The first gap of a non-separable three-dimensional optical lattice, without searching the zone

An atom in the infinite continuum has H = −(∂x² + ∂y² + 2∂z²) + V, of period 2π in each coordinate, with

V = −2.5 C₁ − 2 C₂ − 1.5 C₃ − 0.6 C₄ + 0.4 C₅ + 0.3 C₆ − 0.3 C₇
C₁ = cos x
C₂ = cos y
C₃ = cos z
C₄ = cos x cos y
C₅ = cos x cos z
C₆ = cos 2y
C₇ = cos 2z

All quantities are dimensionless, and Eₙ(k) is the nth Bloch level. Bound Δ = min E₂(k) − max E₁(k).

Bounds are rounded outwards (lower ones down, upper ones up). Percentages and bounds on Δ come from the printed numbers.

First compare with separable potentials. For factors in [−1, 1], a product falls short of 1 by at most the sum of their shortfalls, and is at most the mean of their squares. Both bounds are exact at the origin:

−1 + cos x + cos y ≤ C₄ ≤ 1/2 + (1/4) cos 2x + (1/4) cos 2y
−1 + cos x + cos z ≤ C₅ ≤ 1/2 + (1/4) cos 2x + (1/4) cos 2z
V ≥ V₋ = −0.7 − 2.1 cos x − 0.15 cos 2x − 2 cos y + 0.15 cos 2y − 1.1 cos z − 0.3 cos 2z
V ≤ V₊ = 0.8 − 3.1 cos x + 0.1 cos 2x − 2.6 cos y + 0.3 cos 2y − 1.5 cos z − 0.2 cos 2z

Their bands are sums of one-dimensional bands, whose edges are periodic or antiperiodic levels. Leaving out the constants:

axis | V₋: band 1 starts above | V₋: band 2 starts above | V₊: band 1 ends below
x | −1.197 | 0.615 | −1.880
y | −1.025 | 0.522 | −1.419
z | −0.303 | 1.000 | −0.401

So E₁ ≤ 0.8 − 1.88 − 1.419 − 0.401 = −2.9 and, exciting along z, E₂ ≥ −0.7 − 1.197 − 1.025 + 1 = −1.922. That proves Δ ≥ 0.978.

Next put walls at x, y, z = ±π. Every Bloch state is allowed by free (Neumann) walls, and every state within hard (Dirichlet) walls obeys any Bloch condition. So at all k, E₂ is at least the second free level N₂, and E₁ at most the first hard level D₁. The box's states separate by parity. Term by term V ≥ −(2.5×1 + 2×1 + 1.5×1 + 0.6×1 + 0.4×1 + 0.3×1 + 0.3×1) = −7.6, and subdividing the cell proves V ≥ v = −6.21.

The factor cosⁿ(x/2) vanishes on the walls, and has ⟨−∂x²⟩ = n²/(8n − 4) and ⟨cos hx⟩ = n!²/[(n − h)!(n + h)!]. The product with n = 4, 3 and 2 has kinetic energy 4/7 + 9/20 + 2/3, and ⟨C₁⟩ = 4/5, ⟨C₂⟩ = 3/4, ⟨C₃⟩ = 2/3, ⟨C₄⟩ = 3/5, ⟨C₅⟩ = 8/15, ⟨C₆⟩ = 3/10 and ⟨C₇⟩ = 1/6. So D₁ ≤ −2.918, which with the bound from V₋ gives Δ ≥ 0.996.

N₂ is the least of the second all-even free level and the other parities' lowest ones.

In large bases of sines and cosines, Ritz's method and a Schur complement, with V ≥ −6.21 on the omitted functions, give:

walls | first function | its energy | lowest level | second level
free | 1 | 0 | [−3.120, −3.119] | [−0.648, −0.647]
free | sin(z/2) | 1.25 | [−1.74549, −1.74548] | –
free | sin(y/2) | 1.25 | [−1.439, −1.438] | –
free | sin(x/2) | 1.5 | [−1.098, −1.097] | –
free | sin(y/2) sin(z/2) | 2.5 | [−0.060, −0.059] | –
free | sin(x/2) sin(z/2) | 2.85 | [0.432, 0.433] | –
free | sin(x/2) sin(y/2) | 2.6 | [0.437, 0.438] | –
free | sin(x/2) sin(y/2) sin(z/2) | 3.95 | [1.984, 1.985] | –
hard | cos(x/2) cos(y/2) cos(z/2) | −2.05 | [−2.98464, −2.98463] | –

So N₂ ≥ −1.74549, from the sin(z/2) level, D₁ ≤ −2.98463, and Δ ≥ 1.23914. Conversely, E₂ ≤ −1.74548 at k = (0, 0, 1/2) and E₁ ≥ −2.98464 at (1/2, 1/2, 1/2), so Δ ≤ 1.23916. Reflected in the walls, a box's states are Bloch states, and here the walls lose nothing within the precision. Smaller bases, with at least one function for each level, fall short of that upper bound on Δ as follows.

kinetic energy up to | free functions | N₂ ≥ | D₁ ≤ | Δ ≥ | relative shortfall | time
1 | 10 | −5.56 | −2.04 | −3.52 | 384% | 32 ms
2.5 | 26 | −4.15 | −2.04 | −2.11 | 270% | 89 ms
5 | 59 | −2.50 | −2.91 | 0.41 | 67% | 40 ms
10 | 138 | −1.751 | −2.978 | 1.227 | 0.98% | 0.1 s
20 | 343 | −1.74549 | −2.98457 | 1.23908 | 0.0065% | 71 ms

Moving one pair of walls to 0 and 2π gives N₂ ≥ −3.119 and D₁ ≤ −0.985 for x; N₂ ≥ −3.117 and D₁ ≤ −1.306 for y; N₂ ≥ −2.991 and D₁ ≤ −1.74 for z. Each of these fails to separate the bands.